Temple's bound by hand for the lowest S level of charges −3, −2, +6 with masses 2, 3, 20

Particles 1, 2 and 3 have charges −3, −2, +6 and masses 2, 3, 20, and move in continuous space. With ħ = 1,
H = p₁²/4 + p₂²/6 + p₃²/40 − 18/r₁ − 12/r₂ + 6/r₁₂,
where r₁ and r₂ are measured from particle 3 and p₃ = −p₁ − p₂.
The S sector has L = 0 and even parity. Its continuum starts at E∞ = −294.54545454…, the 1s energy of the pair (1, 3), whose reduced mass is about 1.818. Enclose its lowest level E₁ with a single exponential, relative to the binding energy B = E∞ − E₁.

Bounds are rounded outwards (lower ones down, upper ones up). Gaps and the final percentages come from the printed numbers.

Removing the recoil. Particle 3's kinetic energy and a share of particle 1's attraction form a hydrogenic problem, so p₃²/40 − 1.64/r₁ ≥ −20 × 1.64²/2. That leaves an atom with a fixed centre:
H ≥ H′ = p₁²/4 + p₂²/6 − 16.36/r₁ − 12/r₂ + 6/r₁₂ − 26.896

The next level. Removing the positive term 6/r₁₂ lowers the first levels to −510.5456 (1s1s), −348.5456 (1s2s) and −318.5456 (1s3s). On 1s1s and 1s2s, r₁₂ has the matrix D ≈ [0.0638676, −0.0121408; −0.0121408, 0.173845], and by Cauchy–Schwarz 1/r₁₂ is at least the operator that is D⁻¹ on them and 0 elsewhere (Bazley's projection). Adding 6D⁻¹ to their energies gives [−415.3373, 6.6491; 6.6491, −313.5677], with eigenvalues −415.77 and −313.14. 1s3s and the higher states stay put, so, rounding down, E₂ ≥ −318.6. With no level in between, (H − E₁)(H + 318.6) ≥ 0, which is Temple's E₁ ≥ ⟨H⟩ − σ²/(−318.6 − ⟨H⟩) for a state with ⟨H⟩ < −318.6 and variance σ².

An uncorrelated function. Take φ = exp(−31r₁ − 27.5r₂), with θᵢ the angle at particle i:
Hφ/φ ≈ −409.22 − 0.95/r₁ − 35/(24r₂) + 6/r₁₂ − 42.625 cos θ₃.
Here ⟨1/r₁⟩ = 31, ⟨1/r₂⟩ = 27.5, ⟨1/r₁₂⟩ ≈ 18.20 and ⟨cos θ₃⟩ = 0, so ⟨H⟩ ≈ −409.22 − 29.45 − 40.10 + 109.20 = −369.57, which rounds up to −369.5. Also ⟨1/r₁₂²⟩ ≈ 565.9, ⟨1/r₁²⟩ = 1922, ⟨1/(r₁r₁₂)⟩ ≈ 664.1, ⟨1/r₂²⟩ = 1512.5, ⟨1/(r₂r₁₂)⟩ ≈ 613.1, ⟨cos² θ₃⟩ = 1/3 and ⟨cos θ₃/r₁₂⟩ ≈ 3.630. The covariances of 1/r₁, 1/r₂, 1/r₁₂ and cos θ₃ are
[961.0, 0, 99.90, 0; 0, 756.3, 112.6, 0; 99.90, 112.6, 234.7, 3.630; 0, 0, 3.630, 0.3333].
Weighted by the coefficients in Hφ/φ, the diagonal gives 867 + 1608 + 8449 + 606 and the cross terms −4966, so σ² ≈ 6560. Subtracting 6560/50.9 gives −498.4 ≤ E₁ ≤ −369.5.

A correlated function. Take φ = exp(−32r₁ − 29.5r₂ + 3.35r₁₂):
Hφ/φ ≈ −453.074 − 0.4/r₁ − 83/(120r₂) + 77/(24r₁₂) + 53.6 cos θ₁ + 32.942 cos θ₂ − 47.2 cos θ₃.
Here ⟨1/r₁⟩ ≈ 29.896, ⟨1/r₂⟩ ≈ 27.217, ⟨1/r₁₂⟩ ≈ 16.750, ⟨cos θ₁⟩ ≈ 0.62813, ⟨cos θ₂⟩ ≈ 0.68136 and ⟨cos θ₃⟩ ≈ −0.071330, so ⟨H⟩ ≈ −453.074 − 11.958 − 18.825 + 53.740 + 33.668 + 22.445 + 3.367 = −370.637, which rounds up to −370.6. The covariances of 1/r₁, 1/r₂, 1/r₁₂, cos θ₁, cos θ₂ and cos θ₃ are
[924.27, −11.049, 97.297, −4.5539, 3.2982, 0.51714; −11.049, 768.85, 105.54, 3.2982, −4.1882, 0.43846; 97.297, 105.54, 190.18, −1.4123, −1.5320, 3.2982; −4.5539, 3.2982, −1.4123, 0.19281, −0.047874, −0.15437; 3.2982, −4.1882, −1.5320, −0.047874, 0.16655, −0.13088; 0.51714, 0.43846, 3.2982, −0.15437, −0.13088, 0.32598].
Weighted by the coefficients in Hφ/φ, the diagonal gives 147.9 + 367.8 + 1957.6 + 553.9 + 180.7 + 726.2 and the cross terms −1410.9, so σ² ≈ 2523. Subtracting 2523/52 gives −419.2 ≤ E₁ ≤ −370.6.

For scale, a separate calculation with 91 Hylleraas terms gives −373.9095 ≤ E₁ ≤ −373.9074, whose upper end gives B ≈ 79.4. These are several choices of exp(−αr₁ − βr₂ + γr₁₂), some tuned on a coarse grid:
choice | α, β, γ | E₁ ≤ | σ² | E₁ ≥ | gap/B
hydrogenic | 32.7272…, 31.3043…, 0 | −362.3 | 8590 | −559 | 2.5
tuned for ⟨H⟩ at γ = 0 | 30, 25.5, 0 | −370.6 | 7400 | −513 | 1.8
tuned for Temple at γ = 0 | 31, 27.5, 0 | −369.5 | 6560 | −498.4 | 1.6
tuned for ⟨H⟩ | 31, 26.5, 1.85 | −371.7 | 3955 | −446.2 | 0.94
tuned for Temple | 32, 29.5, 3.35 | −370.6 | 2523 | −419.2 | 0.61
exact cusps | 32.7272…, 31.3043…, 7.2 | −363.6 | 6030 | −497.6 | 1.7

One more term, ψ = (1 + t f) exp(−32r₁ − 29.5r₂ + 3.35r₁₂), with t chosen for the lower bound:
f | t | E₁ ≤ | σ² | E₁ ≥ | gap/B
r₁₂² | −8.7 | −370.2 | 2155 | −412.0 | 0.53
r₁r₂ cos θ₃ | 34 | −372.2 | 1520 | −400.6 | 0.36
(r₁ − r₂)² | 9.2 | −371.3 | 2120 | −411.6 | 0.51
r₁r₂ | −8.1 | −370.4 | 2417 | −417.1 | 0.59
r₂² | 33 | −371.0 | 2258 | −414.1 | 0.54
The table leaves out f = r₁₂, r₁, r₂ and (r₁₂ − r₂), each of which removes under 3% of the lower bound's error. For f = r₁r₂ cos θ₃, in Lehmann's form, E₁ ≥ −318.6 + ‖(H + 318.6)ψ‖²/⟨ψ|H + 318.6|ψ⟩ ≈ −318.6 − (5231 − 49.82t + 0.6963t²)/(52.04 + 0.08133t − 0.001588t²), which at t = 34 is at least −400.6.

Measured from −373.9074, that function's upper bound is 2.2% of B higher and its lower bound 34% lower, against 170% without repulsion. Bazley's small matrix itself gives E₁ ≥ −415.8, which is 53% lower.